The anatomy of a DQG certificate for CHNO₂S (SMILES S=C[N+](=O)[O-]) with C–H at 1.6 Å, (10e, 9o)

The model geometry is planar Cs, with these bond lengths in Å: C–S 1.60; C–N 1.46; N–O1 1.21; N–O2 1.20; C–H 1.08. Angles: S–C–N 121°, O1–N–C 115°, O2–N–C 118°, H–C–N 113°. Dihedral: S–C–N–O1 180°. From there C–H is set to 1.6 Å, the pieces moving rigidly. H is the Coulomb Hamiltonian of 10 electrons in the 9 natural orbitals of a ¹A′ CASSCF/6-31G solution, with 18 inner orbitals (17 a′, 1 a″) kept full. This finite model is defined by its integrals in double precision, and its lower bounds say nothing about the continuum.

Orbitals (Cs labels; main atomic weights):
1 (a″): π(N–O); N 2p 61%, O2 2p 20%
2 (a′): σ(C–N); N 2p 41%, C 2p 28%, C 2s 13%
3 (a′): σ(C–H); H 1s 44%, C 2p 39%
4 (a″): π(C–S); S 3p 54%, C 2p 44%
5 (a″): nonbonding π; O1 2p 52%, O2 2p 48%
6 (a″): π*(C–S, N–O); O1 2p 26%, O2 2p 24%, N 2p 23%
7 (a″): π*(C–S, C–N); C 2p 45%, S 3p 29%
8 (a′): σ*(C–H); H 1s 54%, C 2p 24%
9 (a′): σ*(C–N); C 2p 44%, N 2p 23%, N 2s 13%

The determinant Φ with occupations |222220000⟩ lies at −639.6869 hartree. E is H's lowest singlet eigenvalue, in millihartree (mEh) from there, and −E will be called the correlation energy. Which spin and symmetry blocks of the D, Q and G conditions carry the lower bound, and which squares hold its slack?

Energy bounds are rounded outwards (lower ones down, upper ones up). The gaps and percentages that follow come from the printed numbers, except the channels' shares in Φ and Ψ, which are rounded to add up to 100%.

⟨H⟩ is linear in the one- and two-electron density matrices (the moments), so its minimum under conditions that every state obeys is a lower bound, here certified in interval arithmetic. The minimizing moments are called the optimum. With annihilators a, occupations n = a†a and their total N, ⟨B†B⟩ ≥ 0 for any linear combination B of monomials aa (D), a†a† (Q) or a†a (G). The moments are spin-invariant, and obey the sum rules ⟨X(N − 10)⟩ = ⟨XS_z⟩ = 0 for X = 1 or a†a. So the 10 electrons form 15 singlet and 30 triplet pairs, and the 8 holes 10 and 18. The singlet operators are P(p,q) = (a_p↑a_q↓ + a_q↑a_p↓)/√2, P(p,p) = a_p↑a_p↓ and C(p,q) = (a†_p↑a_q↑ + a†_p↓a_q↓)/√2, and the triplets are represented by R(p,q) = a_p↑a_q↑ and M(p,q) = a†_p↑a_q↓. Each condition thus splits into a singlet and a triplet channel, which are matrices with a row for each operator.

Full CI (2,676 ¹A′ functions) gives a state Ψ with the leading weights |222220000⟩ 0.804, |222202000⟩ 0.058, |220220020⟩ 0.030, |222021100⟩ 0.022, |222020200⟩ 0.022, |222201100⟩ 0.015 and occupations 1.984, 1.976, 1.916, 1.872, 1.833, 0.200, 0.112, 0.084, 0.023. Ψ proves E ≤ −174.75 and is numerically exact, so a lower bound's gap to that is its own slack. DQG gives E ≥ −193.30 in 0.6 s, a gap of 18.55 mEh, or 11% of the correlation energy.

The multipliers found write H − L = Σ w B†B, with L the bound and w ≥ 0 in mEh, up to the sum rules and the spin average. So in Φ the squares add up to −L = 193.3 mEh. These are the largest, with the leading terms of each normalized B (all such details are uncertified).
block | terms of B that annihilate Φ | its other terms | w | ⟨B†B⟩ in Φ | product
Q singlet A′ | 0.76 P†(5,5) + 0.40 P†(1,1) − 0.37 P†(1,6) + … | 0.24 P†(6,6) − 0.13 P†(6,7) + 0.04 P†(7,7) | 420 | 0.077 | 32.3
G singlet A′ | 0.56 C(3,8) − 0.42 C(9,9) + 0.30 C(2,9) + … | −0.37 C(2,2) + 0.21 C(5,5) + 0.14 C(8,3) + 0.12 C(3,3) − 0.11 C(7,4) + … | 834 | 0.038 | 31.7
G singlet A′ | 0.67 C(2,9) − 0.29 C(8,8) + 0.20 C(9,9) + … | −0.29 C(3,3) + 0.23 C(2,2) − 0.18 C(4,4) + 0.18 C(1,1) + 0.08 C(9,2) + … | 1390 | 0.013 | 18.1
G singlet A′ | 0.65 C(5,6) − 0.47 C(5,7) − 0.34 C(1,5) + … | 0.22 C(6,5) − 0.10 C(3,3) + 0.09 C(4,4) + 0.09 C(2,2) − 0.08 C(7,5) + … | 259 | 0.061 | 15.8
That is 51% of the sum.

In Ψ they add up to the gap, and the bound would be exact if every B annihilated Ψ. These are the largest there.
block | terms of B that annihilate Φ | its other terms | w | ⟨B†B⟩ in Ψ | product
G singlet A′ | 0.67 C(2,9) − 0.29 C(8,8) + 0.20 C(9,9) + … | −0.29 C(3,3) + 0.23 C(2,2) − 0.18 C(4,4) + 0.18 C(1,1) + 0.08 C(9,2) + … | 1390 | 0.0010 | 1.39
G singlet A′ | 0.56 C(3,8) − 0.42 C(9,9) + 0.30 C(2,9) + … | −0.37 C(2,2) + 0.21 C(5,5) + 0.14 C(8,3) + 0.12 C(3,3) − 0.11 C(7,4) + … | 834 | 0.0014 | 1.17
G singlet A″ | 0.63 C(1,2) − 0.56 C(7,9) + 0.23 C(2,6) + … | 0.03 C(6,2) − 0.03 C(7,3) + 0.02 C(7,2) + 0.01 C(8,4) + … | 229 | 0.0047 | 1.08
G singlet A″ | 0.50 C(2,4) − 0.34 C(3,4) + 0.33 C(8,7) + … | −0.05 C(7,3) + 0.05 C(6,2) + 0.03 C(8,4) − 0.02 C(9,4) + 0.02 C(7,2) + … | 129 | 0.0080 | 1.03
That is 25% of the sum.

Each channel's share of those two sums, over all its squares before rounding, and the bound without it:
channel | rows | in Φ | in Ψ | E ≥ without it | factor on the gap
D singlet | 45 | 11% | 7% | −197.7 | ×1.24
D triplet | 36 | < 1% | < 1% | −193.31 | ×1.00
Q singlet | 45 | 24% | 10% | −217.6 | ×2.31
Q triplet | 36 | < 1% | 7% | −195.6 | ×1.12
G singlet | 81 | 51% | 59% | −870 | ×37.5
G triplet | 81 | 14% | 17% | −208.3 | ×1.81

Without the G singlet, the optimum violates G, for example on orbitals 2 [σ(C–N)], 3 [σ(C–H)], 8 [σ*(C–H)] and 9 [σ*(C–N)]. Take B₁ = a†₃↑a₂↑, B₂ = a†₃↑a₉↑ and B₃ = a†₈↑a₉↑.
rounded mean of | Ψ | optimum
B₁†B₁ = n₂↑(1−n₃↑) = n₂↑ − n₂↑n₃↑ | 0.041 | 0.236
B₂†B₂ = (1−n₃↑)n₉↑ = n₉↑ − n₃↑n₉↑ | 0.002 | 0.106
B₃†B₃ = (1−n₈↑)n₉↑ = n₉↑ − n₈↑n₉↑ | 0.011 | 0.073
B₁†B₂ = (1 − n₃↑)a†₂↑a₉↑ | 0.000 | −0.174
B₁†B₃ = a†₂↑a₃↑a†₈↑a₉↑ = a†₂↑a†₈↑a₉↑a₃↑ | −0.005 | −0.075
B₂†B₃ = −n₉↑a†₈↑a₃↑ | 0.000 | −0.110
For B = B₁ + B₂ + B₃, the last column gives ⟨B†B⟩ = 0.236 + 0.106 + 0.073 − 2×0.174 − 2×0.075 − 2×0.110 = −0.303, against 0.044 in Ψ.

Without the Q singlet, the optimum violates Q, for example on orbitals 1 [π(N–O)], 5 [nonbonding π] and 6 [π*(C–S, N–O)]. Take B₁ = a†₆↑a†₆↓, B₂ = a†₅↑a†₅↓ and B₃ = a†₁↑a†₁↓.
rounded mean of | Ψ | optimum
B₁†B₁ = (1−n₆↑)(1−n₆↓) = 1 − n₆↑ − n₆↓ + n₆↑n₆↓ | 0.876 | 0.820
B₂†B₂ = (1−n₅↑)(1−n₅↓) = 1 − n₅↑ − n₅↓ + n₅↑n₅↓ | 0.083 | 0.062
B₃†B₃ = (1−n₁↑)(1−n₁↓) = 1 − n₁↑ − n₁↓ + n₁↑n₁↓ | 0.005 | 0.005
B₁†B₂ = a₆↓a₆↑a†₅↑a†₅↓ = a†₅↑a†₅↓a₆↓a₆↑ | −0.239 | −0.250
B₁†B₃ = a₆↓a₆↑a†₁↑a†₁↓ = a†₁↑a†₁↓a₆↓a₆↑ | −0.047 | −0.107
B₂†B₃ = a₅↓a₅↑a†₁↑a†₁↓ = a†₁↑a†₁↓a₅↓a₅↑ | 0.019 | −0.024
For B = B₁ + 2B₂ + 2B₃, the last column gives ⟨B†B⟩ = 0.820 + 4×0.062 + 4×0.005 − 4×0.250 − 4×0.107 − 8×0.024 = −0.532, against 0.236 in Ψ.

Without the G triplet, the optimum violates G, for example on orbitals 6 [π*(C–S, N–O)] and 7 [π*(C–S, C–N)]. Take B₁ = a†₆↑a₆↓ and B₂ = a†₆↑a₇↓.
rounded mean of | Ψ | optimum
B₁†B₁ = (1−n₆↑)n₆↓ = n₆↓ − n₆↑n₆↓ | 0.024 | 0.030
B₂†B₂ = (1−n₆↑)n₇↓ = n₇↓ − n₆↑n₇↓ | 0.030 | 0.023
B₁†B₂ = (1 − n₆↑)a†₆↓a₇↓ | 0.014 | 0.033
In the last column the cross term's size exceeds the Cauchy–Schwarz limit √(0.030×0.023) = 0.026. For B = B₁ − B₂, ⟨B†B⟩ = 0.030 + 0.023 − 2×0.033 = −0.013, against 0.026 in Ψ.

Without the D singlet, the optimum violates D, for example on orbitals 3 [σ(C–H)], 6 [π*(C–S, N–O)], 7 [π*(C–S, C–N)] and 8 [σ*(C–H)]. Take B₁ = a₃↓a₃↑, B₂ = a₇↓a₆↑ and B₃ = a₈↓a₈↑.
rounded mean of | Ψ | optimum
B₁†B₁ = n₃↑n₃↓ | 0.953 | 0.951
B₂†B₂ = n₆↑n₇↓ | 0.026 | 0.043
B₃†B₃ = n₈↑n₈↓ | 0.036 | 0.041
B₁†B₂ = a†₃↑a†₃↓a₇↓a₆↑ | −0.005 | −0.007
B₁†B₃ = a†₃↑a†₃↓a₈↓a₈↑ | −0.185 | −0.201
B₂†B₃ = a†₆↑a†₇↓a₈↓a₈↑ | 0.001 | −0.025
For B = B₁ + 2B₂ + 4B₃, the last column gives ⟨B†B⟩ = 0.951 + 4×0.043 + 16×0.041 − 4×0.007 − 8×0.201 − 16×0.025 = −0.257, against 0.149 in Ψ.

Without the Q triplet, the optimum violates Q, for example on orbitals 1 [π(N–O)], 6 [π*(C–S, N–O)] and 7 [π*(C–S, C–N)]. Take B₁ = a†₁↑a†₆↑ and B₂ = a†₁↑a†₇↑.
rounded mean of | Ψ | optimum
B₁†B₁ = (1−n₁↑)(1−n₆↑) = 1 − n₁↑ − n₆↑ + n₁↑n₆↑ | 0.0030 | 0.0020
B₂†B₂ = (1−n₁↑)(1−n₇↑) = 1 − n₁↑ − n₇↑ + n₁↑n₇↑ | 0.0044 | 0.0017
B₁†B₂ = −(1 − n₁↑)a†₇↑a₆↑ | 0.0029 | 0.0058
In the last column the cross term's size exceeds the Cauchy–Schwarz limit √(0.0020×0.0017) = 0.0018. For B = B₁ − B₂, ⟨B†B⟩ = 0.0020 + 0.0017 − 2×0.0058 = −0.0079, against 0.0016 in Ψ.

Dropping a single symmetry block of G gives these lower bounds, and factors on the gap.
symmetry | rows | singlet | triplet
A′ | 41 | −861 (×37.0) | −208.2 (×1.80)
A″ | 40 | −199.8 (×1.35) | −193.37 (×1.00)